Bounds on the magnetization of the Kondo–Heisenberg model on the two-leg ladder at n = 2/3

Spin-½ electrons move on an infinite one-dimensional lattice with sites A and B in each cell. Each site i also has a localized spin ½, labelled i′. Each cell's bonds, with the far end's cell offset in brackets, are of two types:
  α (legs): A–A(1), B–B(1), with t = 1, J′ = 2
  β (rungs): A–B, with t = 0.7, J′ = 0.98
Each site has three bonds.

  H = Σ_bonds [−t T_ij + J′ S_i′·S_j′] + Σ_sites J_K S_i·S_i′,

with T_ij = Σ_σ (c†_iσ c_jσ + h.c.), n_i = n_i↑ + n_i↓ and S_i the spin at i. Here J_K = −2. There are n = 2/3 electrons per site, or 4/3 per cell. Let m be twice the total Sᶻ per site, and e(m) the lowest energy per site at that m. How large can m be in a ground state, with and without a field term −b m?

Bounds are rounded outwards (lower ones down, upper ones up), the lines' intercepts down and trial values Φ up. Percentages come from the printed numbers, and the percentage of saturation is rounded up.

Lower bounds come from Anderson's argument. In a symmetry-averaged state equivalent terms have equal means, so one cell of H − μ Σ n_i − 2bSᶻ has the same mean as any cluster operator h with the same total coefficient for each type of term. That mean is at least the lowest level of h over all particle numbers. All sites are equivalent. The coefficients are optimized on the sites A0 B0 A1, and then on A0 A1 B1 A2, there with T_ij and S_i·S_j allowed on further pairs, in 1 s a point. Sites are named by position, so B1 is site B of cell 1. Upper bounds are from matrix-product states of bond dimension up to 56. The gap between the two is given relative to the energy 1.803 that the lowest trial state gains over uncorrelated sites, filled at random so as to minimize just the on-site terms. These have energy −0.333.

At m = 1/3, with sites numbered from 1 as listed, the coefficients on three sites, at μ = −1.69 and b = 1.05, round to
  h = −2 T_13 − 0.7 T_12 − 2.52 S_1·S_1′ − 0.03 S_2·S_2′ − 1.45 S_3·S_3′ + 4 S_1′·S_3′ + 0.98 S_1′·S_2′ + 1.73 n_1 + 0.31 n_2 + 1.34 n_3 − 1.99 Sᶻ_1 − 0.75 Sᶻ_2 − 1.46 Sᶻ_3 − 2.13 Sᶻ_1′ + 0.05 Sᶻ_2′ − 2.12 Sᶻ_3′.
With 0, 1, 2, … electrons the lowest levels are about −3.07, −4.663, −4.667, −4.666, −3.72, −0.93, 3.69. The proved minimum gives e ≥ [−4.6673 − 1.69 × 4/3 + 1.05 × 2/3]/2 ≥ −3.111. A separate certificate, not shown, has less rounded coefficients, and its own minimum over all particle numbers gives −3.110.

At m = 4/3, the coefficients on three sites, at μ = −1.26 and b = 2.22, round to
  h = −2 T_13 − 0.7 T_12 − 2.08 S_1·S_1′ − 0.36 S_2·S_2′ − 1.56 S_3·S_3′ + 4 S_1′·S_3′ + 0.98 S_1′·S_2′ + 0.89 n_1 + 0.23 n_2 + 1.4 n_3 − 4.55 Sᶻ_1 + 0.05 Sᶻ_2 − 4.38 Sᶻ_3 − 4.42 Sᶻ_1′ − 0.88 Sᶻ_2′ − 3.58 Sᶻ_3′.
The levels are about −3.59, −6.945, −6.954, −6.951, −6.01, −4.14, 1.45. The proved minimum gives e ≥ [−6.9543 − 1.26 × 4/3 + 2.22 × 8/3]/2 ≥ −1.358. A separate certificate with less rounded coefficients gives −1.353.

The table's other lower bounds, including all those on 4 sites, come from separate certificates that are not shown. Unless stated otherwise, what follows uses the better lower bound in each row. Full polarization is m = 5/3. Each certificate holds at every m, as a line of slope b below e(m).
m | lower bound, 3 sites | lower bound, 4 sites | upper bound | gap | the better bound's line
0 | −3.372 | −2.644 | −2.136 | 28% | −2.644
1/3 | −3.110 | −2.563 | −2.039 | 29% | −2.765 + 0.604m
2/3 | −2.661 | −2.225 | −1.831 | 22% | −3.015 + 1.184m
1 | −2.095 | −1.801 | −1.472 | 18% | −3.162 + 1.361m
4/3 | −1.353 | −1.196 | −0.991 | 11% | −4.15 + 2.215m
5/3 | −0.611 | −0.456 | −0.307 | 8.3% | –
At full polarization any large enough b will do, so no line is listed.

Without a field, no line may lie above a trial energy at the ground state's m. Here the state with m = 0 reaches −2.136, so m ≤ (−2.136 + 3.015)/1.184 ≤ 0.75. That is 45% of saturation at most. By convexity and spin reversal e(0) is the minimum, so full polarization costs at least −0.456 + 2.136 = 1.68 and at most −0.307 + 2.644 = 2.337 per site. To beat the state with m = 4/3, saturation needs b ≥ (−0.456 + 0.991)/(1/3) ≥ 1.605.

In a field, m minimizes e − bm. A line a + sm and a trial value Φ of e − bm then require a + (s − b)m ≤ Φ.
  At b = 0.4 the state with m = 1/3 reaches −2.172, so m ≤ (−2.172 + 3.162)/(1.361 − 0.4) ≤ 1.04.
  At b = 0.9 the state with m = 2/3 reaches −2.431, so m ≤ (−2.431 + 4.150)/(2.215 − 0.9) ≤ 1.31.
  At b = 1.3 the state with m = 1 reaches −2.772, so m ≥ (−2.772 + 2.644)/(0 − 1.3) ≥ 0.09 and m ≤ (−2.772 + 4.150)/(2.215 − 1.3) ≤ 1.51.
  At b = 1.8 the state with m = 4/3 reaches −3.391, so m ≥ (−3.391 + 3.015)/(1.184 − 1.8) ≥ 0.61.

Convexity also brackets the field that holds a given m between chords (lower limits under 0.01 are left out):
  m = 1/3: b ≤ (−0.991 + 2.563) ≤ 1.58
  m = 2/3: b ≤ (−0.991 + 2.225)/(2/3) ≤ 1.86
  m = 1: b ≥ (−1.801 + 2.039)/(2/3) ≥ 0.35 and b ≤ (−0.307 + 1.801)/(2/3) ≤ 2.25
  m = 4/3: b ≥ (−1.196 + 1.831)/(2/3) ≥ 0.95 and b ≤ (−0.307 + 1.196)/(1/3) ≤ 2.67